BeB⁸⁺ at a bond length of 4, lowest δ state: from a local energy fitted at a few configurations to a proof

An electron moves around two fixed nuclei on the z axis: A, of charge 5, at z = −2, and B, of charge 4, at z = 2. The boron nucleus is A, not B. The electron's distances are a from A and b from B. E is the lowest level with angular momentum 2 about the z axis. In atomic units, without the constant Coulomb energy between A and B,
  H = −∇²/2 + V, with V = −5/a − 4/b.
A large variational calculation gives E ≈ −2.36126 (computed), and the continuum for this symmetry starts at 0. The task is to prove a lower bound without a basis set.

The configurations are |a − b| ≤ 4 ≤ a + b. Let c = (a² + b² − 16)/(2ab), the cosine of the angle between the directions to A and B. The lowest state is unique and has no nodes beyond those that its symmetry forces, so it is χ times a function of a and b, where χ = (x + iy)². As ∇²χ = 0, ∇²(χf) = χΔf, where Δf = ∇²f + 2∇χ·∇f/χ. Then
  |∇a|² = 1, |∇b|² = 1, ∇a·∇b = c, Δa = 6/a, Δb = 6/b.

The local energy of φ = χ exp(−S) is
  W = Hφ/φ = V + ΔS/2 − |∇S|²/2.
For any state ψ of this form, integration by parts gives ⟨ψ|H − W|ψ⟩ = ∫|∇ψ − ψ∇φ/φ|²/2 ≥ 0, so E ≥ inf W (Barta's inequality). Here S must be finite inside the region. It may have cusps, but no kink across a surface, which would add a delta function to W. It is easy to choose the coefficients that maximize the lowest W on a sample of configurations, but that proves nothing, since the optimum tends to push W down wherever it is not sampled. So minimize W numerically to find a counterexample, a simple configuration where W is lower, add it to the sample, and optimize again. The coefficients are rounded one at a time, optimizing the rest again. Rounding can lower W a little. The final bound is a round number just below inf W, and its gap to E comes from the printed numbers. Where W can diverge, the constraint is that its leading coefficient is not negative. Limits are for ε → 0⁺.

Take S = αa + βb + γ(a − b)² + δ ln(6 + a − b) + η ln(2 + a + b), for which
  ∂S/∂a = α + 2γ(a − b) + η/(2 + a + b) + δ/(6 + a − b),
  ∂S/∂b = β − 2γ(a − b) + η/(2 + a + b) − δ/(6 + a − b),
  ΔS = 6α/a + 12γ(a − b)/a + 6β/b − 12γ(a − b)/b + 4γ − 4γc + 6η/(a(2 + a + b)) + 6η/(b(2 + a + b)) − 2η/(2 + a + b)² − 2ηc/(2 + a + b)² + 6δ/(a(6 + a − b)) − 6δ/(b(6 + a − b)) − 2δ/(6 + a − b)² + 2δc/(6 + a − b)².
The last three terms of S were picked by scanning about 40 simple ones, with constants sized from the variational wave function. That scan already optimized S over all configurations, and proved E ≥ −2.397 with
  S = 1.541a + 0.62b − 0.097(a − b)² − ln(6 + a − b) − 0.9 ln(2 + a + b).
Here the coefficients are found again from a sample, and the known optimum's gap to E sets how finely to round, and when to stop.

Begin with a sample of typical configurations, drawn at random from the variational wave function and moved to the nearest points of a coarse grid:
  a = 4.5, b = 3.5 (on the side of B): W ≈ −2.254 + 0.6667α + 0.8571β + 0.5714γ − 0.03693δ + 0.1371η − (0.7071α + 0.3704β + 0.6734γ + 0.0481δ + 0.1077η)² − (0.6023β − 1.205γ − 0.08605δ + 0.06023η)²
  a = 3, b = 2 (on the side of B): W ≈ −3.667 + α + 1.5β + 1.5γ − 0.09694δ + 0.3418η − (0.7071α − 0.1768β + 1.768γ + 0.1263δ + 0.07576η)² − (0.6847β − 1.369γ − 0.09781δ + 0.09781η)²
  a = 1.5, b = 4.5 (on the side of A): W ≈ −4.222 + 2α + 0.6667β − 6.963γ + 0.3868δ + 0.3102η − (0.7071α + 0.3405β − 2.2γ + 0.1222δ + 0.1309η)² − (0.6197β + 3.718γ − 0.2066δ + 0.07747η)²
  a = 2.5, b = 3.5 (on the side of A): W ≈ −3.143 + 1.2α + 0.8571β + 1.029γ + 0.03429δ + 0.2393η − (0.7071α + 0.101β − 1.212γ + 0.1212δ + 0.101η)² − (0.6999β + 1.4γ − 0.14δ + 0.08748η)²
  a = 2.5, b = 5.5 (on the side of A): W ≈ −2.727 + 1.2α + 0.5455β − 3.418γ + 0.1899δ + 0.1571η − (0.7071α + 0.5271β − 1.08γ + 0.06δ + 0.1234η)² − (0.4713β + 2.828γ − 0.1571δ + 0.04713η)²
  a = 3.5, b = 4.5 (on the side of A): W ≈ −2.317 + 0.8571α + 0.6667β + 0.5714γ + 0.01905δ + 0.1371η − (0.7071α + 0.3704β − 0.6734γ + 0.06734δ + 0.1077η)² − (0.6023β + 1.205γ − 0.1205δ + 0.06023η)²

Round 1. The best coefficients for the sample are about η = −3.9, δ = 0.42, γ = −0.091, β = 1.246 and α = 1.485, and the lowest W in it is then −2.314. That is above the computed E, so W must be lower somewhere else.
A counterexample is a = 4 + ε, b = ε (at B), where
  εW → 3β − 24γ − 3δ/10 + η/2 − 4.
With these coefficients that is −0.15, so W → −∞. Add it to the sample.

Round 2. The best coefficients for the sample are about η = −3.8, δ = −0.022, γ = −0.1, β = 1.17 and α = 1.54, and the lowest W in it is then −2.314. That is above the computed E, so W must be lower somewhere else.
A counterexample is a = 1/ε + 4, b = 1/ε (far away, on the axis, on the side of B), where
  W → −α²/2 − αβ − β²/2.
With these coefficients that is −3.67. Add it to the sample.

Round 3. The best coefficients for the sample are about η = −1.5, δ = −2, γ = −0.117, β = 0.463 and α = 1.7, and the lowest W in it is then −2.344. That is above the computed E, so W must be lower somewhere else.
A counterexample is a = ε, b = 4 + ε (at A), where
  εW → 3α − 24γ + 3δ/2 + η/2 − 5.
With these coefficients that is −0.84, so W → −∞. Add it to the sample.

Round 4. The best coefficients for the sample are about η = −1.7, δ = −0.52, γ = −0.101, β = 0.764 and α = 1.403, and the lowest W in it is then −2.349. That is above the computed E, so W must be lower somewhere else.
A counterexample is a = 0.5, b = 3.5 (between A and B, on the side of A), where
  W ≈ −11.143 + 6α + 0.85714β − 26.857γ + 1.4921δ + 1.1429η − (0.70711α − 0.70711β − 8.4853γ + 0.4714δ)².
With these coefficients that is −3.208. Add it to the sample.

Round 5. The best coefficients for the sample are about η = −0.93, δ = −0.98, γ = −0.098, β = 0.617 and α = 1.53, and the lowest W in it is then −2.361.
A counterexample is a = 1, b = 3 (between A and B, on the side of A), where
  W ≈ −6.3333 + 3α + β − 4γ + 0.375δ + 0.66667η − (0.70711α − 0.70711β − 5.6569γ + 0.35355δ)².
With these coefficients that is −2.450. Add it to the sample.

Round 6. The best coefficients for the sample are about η = −0.67, δ = −1.05, γ = −0.097, β = 0.568 and α = 1.529, and the lowest W in it is then −2.366.
A counterexample is a = 3.8, b = 0.2 (between A and B, on the side of B), where
  W ≈ −21.316 + 0.78947α + 15β − 98.316γ − 1.502δ + 2.6316η − (0.70711α − 0.70711β + 10.182γ + 0.14731δ)².
With these coefficients that is −2.452. Add it to the sample.

Round 7. The best coefficients for the sample are about η = −0.67, δ = −1.07, γ = −0.098, β = 0.568 and α = 1.5294, and the lowest W in it is then −2.367.
A counterexample is a = 0.1, b = 4.1 (on the axis, on the side of A), where
  W ≈ −50.976 + 30α + 0.73171β − 234.15γ + 14.634δ + 4.9047η − (0.70711α + 0.70711β + 0.2281η)².
With these coefficients that is −2.446. Add it to the sample.

Round 8. The best coefficients for the sample are about η = −0.66, δ = −1.06, γ = −0.098, β = 0.569 and α = 1.526, and the lowest W in it is then −2.367.
A counterexample is a = 1, b = 5 (on the axis, on the side of A), where
  W ≈ −5.8 + 3α + 0.6β − 19.2γ + 1.2δ + 0.4188η − (0.7071α + 0.7071β + 0.1768η)².
With these coefficients that is −2.410. Add it to the sample.

Round 9. The best coefficients for the sample are about η = −0.65, δ = −0.97, γ = −0.0965, β = 0.583 and α = 1.511, and the lowest W in it is then −2.368.
A counterexample is a = 4.6, b = 1 (on the side of B), where
  W ≈ −5.087 + 0.65217α + 3β − 16.243γ − 0.24815δ + 0.45164η − (0.70711α + 0.47345β + 1.6823γ + 0.024339δ + 0.15534η)² − (0.52521β − 3.7815γ − 0.054709δ + 0.069106η)².
With these coefficients that is −2.418. Add it to the sample.

Round 10. The best coefficients for the sample are about η = −0.64, δ = −1, γ = −0.099, β = 0.588 and α = 1.504, and the lowest W in it is then −2.369.
A counterexample is a = 2, b = 4 (on the side of A), where
  W ≈ −3.5 + 1.5α + 0.75β − 1.5γ + 0.141δ + 0.262η − (0.707α + 0.177β − 2.12γ + 0.133δ + 0.11η)² − (0.685β + 2.74γ − 0.171δ + 0.0856η)².
With these coefficients that is −2.403. Add it to the sample.

Round 11. The best coefficients for the sample are about η = −0.91, δ = −0.75, γ = −0.0904, β = 0.692 and α = 1.471, and the lowest W in it is then −2.392.
A counterexample is a = 0.75, b = 3.25 (between A and B, on the side of A), where
  W ≈ −7.897 + 4α + 0.9231β − 11.38γ + 0.7159δ + 0.8205η − (0.7071α − 0.7071β − 7.071γ + 0.4041δ)².
With these coefficients that is −2.416. Add it to the sample.

Round 12. The best coefficients for the sample are about η = −0.98, δ = −0.92, γ = −0.095, β = 0.656 and α = 1.5314, and the lowest W in it is then −2.392.
A counterexample is a = 6, b = 10 (on the axis, on the side of A), where
  W ≈ −1.2333 + 0.5α + 0.3β − 1.6γ + 0.1δ + 0.038272η − (0.70711α + 0.70711β + 0.078567η)².
With these coefficients that is −2.408. Add it to the sample.

Round 13. The best coefficients for the sample are about η = −0.92, δ = −0.84, γ = −0.093, β = 0.67 and α = 1.501, and the lowest W in it is then −2.393.
A counterexample is a = 3, b = 5.4 (on the side of A), where
  W ≈ −2.4074 + α + 0.55556β − 1.5012γ + 0.09907δ + 0.134η − (0.70711α + 0.48363β − 1.0727γ + 0.062078δ + 0.11449η)² − (0.51585β + 2.4761γ − 0.14329δ + 0.049601η)².
With these coefficients that is −2.400. Add it to the sample.

Round 14. The best coefficients for the sample are about η = −0.9, δ = −0.92, γ = −0.095, β = 0.64 and α = 1.521, and the lowest W in it is then −2.394.
A counterexample is a = 0.9, b = 3.1 (between A and B, on the side of A), where
  W ≈ −6.8459 + 3.3333α + 0.96774β − 6.4086γ + 0.48402δ + 0.71685η − (0.70711α − 0.70711β − 6.2225γ + 0.37216δ)².
With these coefficients that is −2.398. Add it to the sample.

Round 15. The best coefficients for the sample are about η = −0.87, δ = −0.87, γ = −0.0935, β = 0.653 and α = 1.501, and the lowest W in it is then −2.394.
A counterexample is a = 1.9, b = 4.2 (on the side of A), where
  W ≈ −3.584 + 1.579α + 0.7143β − 2.635γ + 0.1847δ + 0.2629η − (0.7071α + 0.2326β − 2.183γ + 0.1282δ + 0.116η)² − (0.6678β + 3.072γ − 0.1805δ + 0.08244η)².
With these coefficients that is −2.397. Add it to the sample.

Round 16. The best coefficients for the sample are about η = −0.91, δ = −1, γ = −0.097, β = 0.62 and α = 1.545, and the lowest W in it is then −2.395.
No configuration is much lower now. With S = 1.545a + 0.62b − 0.097(a − b)² − ln(6 + a − b) − 0.91 ln(2 + a + b), the inequality W ≥ −2.397, with its denominators cleared, was verified rigorously for all configurations by Bernstein subdivision. That proves E ≥ −2.397, which leaves a gap of 0.036 to the computed E. This bound is the same as the one that the scan had already proved. Without rounding, the lowest W in the sample could reach −2.394 (computed). So no coefficients can give more than about that, and the rest of the gap needs more terms.